Weighted clusters for a compass-type model on the J₁–J₂ diamond lattice, K = (−1, −1, −0.5)

Spins 1/2 with Pauli matrices σ = (X, Y, Z) sit on the infinite J₁–J₂ diamond lattice. Its 3D cell has two sites (A1, A2), and A2(1,0,0) is A2 shifted by (1,0,0) cells. Each cell's 16 bonds form three symmetry classes:
class 1, K₁ = −1: x-bonds A1–A2, A1–A2(1,0,0), A1–A2(0,1,0), A1–A2(0,0,−1) (first neighbours, making a connected net)
class 2, K₂ = −1: x-bonds A1–A1(1,0,0), A1–A1(0,1,0), A1–A1(1,0,1), A1–A1(0,1,1), A2–A2(1,0,0), A2–A2(0,1,0), A2–A2(1,0,1), A2–A2(0,1,1) (second neighbours, making separate nets)
class 3, K₃ = −0.5: y-bonds A1–A1(0,0,1), A1–A1(1,−1,0), A2–A2(0,0,1), A2–A2(1,−1,0) (second neighbours, making sheets)
H = Σ K σᵞᵢσᵞⱼ counts each bond once. Here γ is the bond's own axis. Bound the ground-state energy per site, e.

Bounds are rounded outwards (lower ones down, upper ones up), and a tiny safety margin can shift even round values. Gaps and percentages come from the printed numbers.

Let k₁, k₂, k₃ be the means of ⟨σᵞσᵞ⟩ over each class. Then e = −2k₁ − 4k₂ − k₃. A site's half of its bonds splits by axis into anticommuting sums, with norms (6, 1) at A1. Their squares add, so e ≥ −√(6² + 1²) ≥ −6.0828.

Any state bounds e from above. These repeat a unit along the given cell vectors, perhaps with commuting or disjoint gates on top, so that interval arithmetic can evaluate them on the infinite lattice.
optimized unit | repeated by | e ≤
two unentangled spins | (1,0,0) (0,1,0) (0,0,1) | −6 + 10⁻⁶
two spins with 16 commuting gates exp(−iθSᶻSᶻ), one a bond, in local axes | (1,0,0) (0,1,0) (0,0,1) | −6.0104
one 16-site cluster | (2,−1,1) (1,1,0) (0,2,2) | −6.0039
one 16-site cluster joined by four 4-site gates | (2,−1,1) (1,1,0) (0,2,2) | −6.0054

For Anderson's cluster bound, spread one cell's total couplings, −4 for k₁, −8 for k₂ and −2 for k₃, over the matching terms in a cluster, to make an operator W. Averaged over its symmetry copies, ⟨W⟩ = 2e in the ground state, so e ≥ λ/2 for its lowest eigenvalue λ. The weights can be tuned, and other terms added with weights that cancel over equivalent places, since neither changes that average. These are five of 38 clusters tried with tuned weights, each the best trade-off of bound and simplicity in its size range, except IV, picked as a weaker contrast:
I, a square with two of its 36 neighbours: A1, A2, A2(1,−1,0), A1(1,−1,0), A1(0,−1,0), A2(1,0,0)
II, a class-3 bond with six of its 25 neighbours: A1, A1(0,0,1), A2(0,0,1), A2(0,0,−1), A2(1,0,0), A2(0,1,0), A2(1,0,1), A2(0,1,1)
III, a tetrahedron with six of its 34 neighbours: A1, A1(1,0,0), A1(0,1,0), A1(0,0,−1), A2(0,0,−1), A2(1,1,0), A2(1,0,0), A2(0,1,0), A2(1,0,−1), A2(0,1,−1)
IV, A1 with four of its 16 neighbours and six further sites: A1, A2, A2(1,0,0), A2(0,1,0), A2(0,0,−1), A2(1,1,0), A2(−1,0,−1), A2(0,−1,−1), A2(1,1,1), A1(1,1,1), A1(−1,−1,−1)
V, a tetrahedron with ten of its 34 neighbours: A1, A1(1,0,0), A1(0,1,0), A1(0,0,−1), A2(0,0,−1), A2(1,1,0), A2(1,0,0), A2(0,1,0), A2(1,0,−1), A2(0,1,−1), A2, A2(2,0,0), A2(0,2,0), A2(0,0,−2)

The table has certified lower bounds on e, with the number of free weights in brackets. The gap is from a row's best bound to the best trial state's energy, relative to that energy's magnitude, 6.0104.
cluster | sites | bonds by class | equal weights | tuned weights | added pair terms | added four-site terms | gap | seconds
I | 6 | 6+4+2 | −6.0747 | −6.0452 (1) | −6.0452 (3) | none free | 0.58% | 0.5
II | 8 | 6+4+5 | −6.0403 | −6.0233 (3) | −6.0217 (9) | −6.0215 (15) | 0.18% | 1
III | 10 | 12+12+6 | −6.0401 | −6.0219 (3) | −6.0211 (9) | not run | 0.18% | 0.8
IV | 11 | 8+12+4 | −6.0539 | −6.0501 (3) | −6.0418 (15) | not run | 0.52% | 0.6
V | 14 | 16+20+10 | −6.0279 | −6.0211 (6) | −6.0210 (18) | not run | 0.18% | 18
On V, tuned weights close 39% of the gap from −6.0279 and added pair terms 0.57%. The 10 sites of III beat the 11 of IV by 0.0207.

Number the sites of II from 1 to 8. Each row's terms share its weight evenly.
for | terms | equal weight | mean in a ground state of that W | tuned weight
k₁ | 1–4, 2–3 | −4/3 | 0.995 | 7.8
k₁ | 1–5, 1–6, 2–7, 2–8 | −8/3 | 0.989 | −11.8
k₂ | 3–7, 3–8, 4–5, 4–6 | −8 | 0.994 | −8
k₃ | 1–2 | −0.4 | 0.100 | −0.2
k₃ | 5–6, 7–8 | −0.8 | 0.076 | −0.9
k₃ | 5–7, 6–8 | −0.8 | 0.076 | −0.9
Equal weights let k₃ be 0.076 on 5–6 but 0.100 on the equivalent 1–2. Tuning gives these two terms the weights −0.45 and −0.20, and both means become 0.047 in a mixture of the tuned W's lowest states. With these rounded weights, interval Cholesky factorization proves W ≥ −12.0466, so e ≥ −6.0233.

The best lower bound is the table's entry for V with added pair terms, whose certificate isn't printed. So −6.0210 ≤ e ≤ −6.0104, which is 0.0104 to 0.0210 below the unentangled state's −6.
uncertified mean | optimum of cluster V | best trial state | difference × coefficient in e
k₁ | 0.9965 | 0.9983 | −0.0036
k₂ | 0.9965 | 0.9983 | −0.0072
k₃ | 0.0420 | 0.0208 | 0.0212
The last column adds up to 0.0104, which differs from cluster V's gap of 0.0106 owing to rounding.

Retuning cluster III, without added terms, at other values of K₂ gives these bounds, beside its uncertified means:
K₂ | e ≥ | k₁ | k₂ | k₃
−1.75 | −9.0144 | 1.00 | 1.00 | 0.03
−1.5 | −8.0162 | 1.00 | 1.00 | 0.03
−1.25 | −7.0186 | 1.00 | 1.00 | 0.04
−0.75 | −5.0265 | 0.99 | 0.99 | 0.05
−0.5 | −4.0336 | 0.99 | 0.99 | 0.07
0 | −2.0746 | 0.95 | 0.95 | 0.17
Used as a trial state at another K₂, the original ground state has energy e + (4k₂)(K₂ + 1), which can't be below that row's bound. Since e ≤ −6.0104, K₂ = −0.5 gives k₂ ≥ (−4.0336 + 6.0104)/2 ≥ 0.988.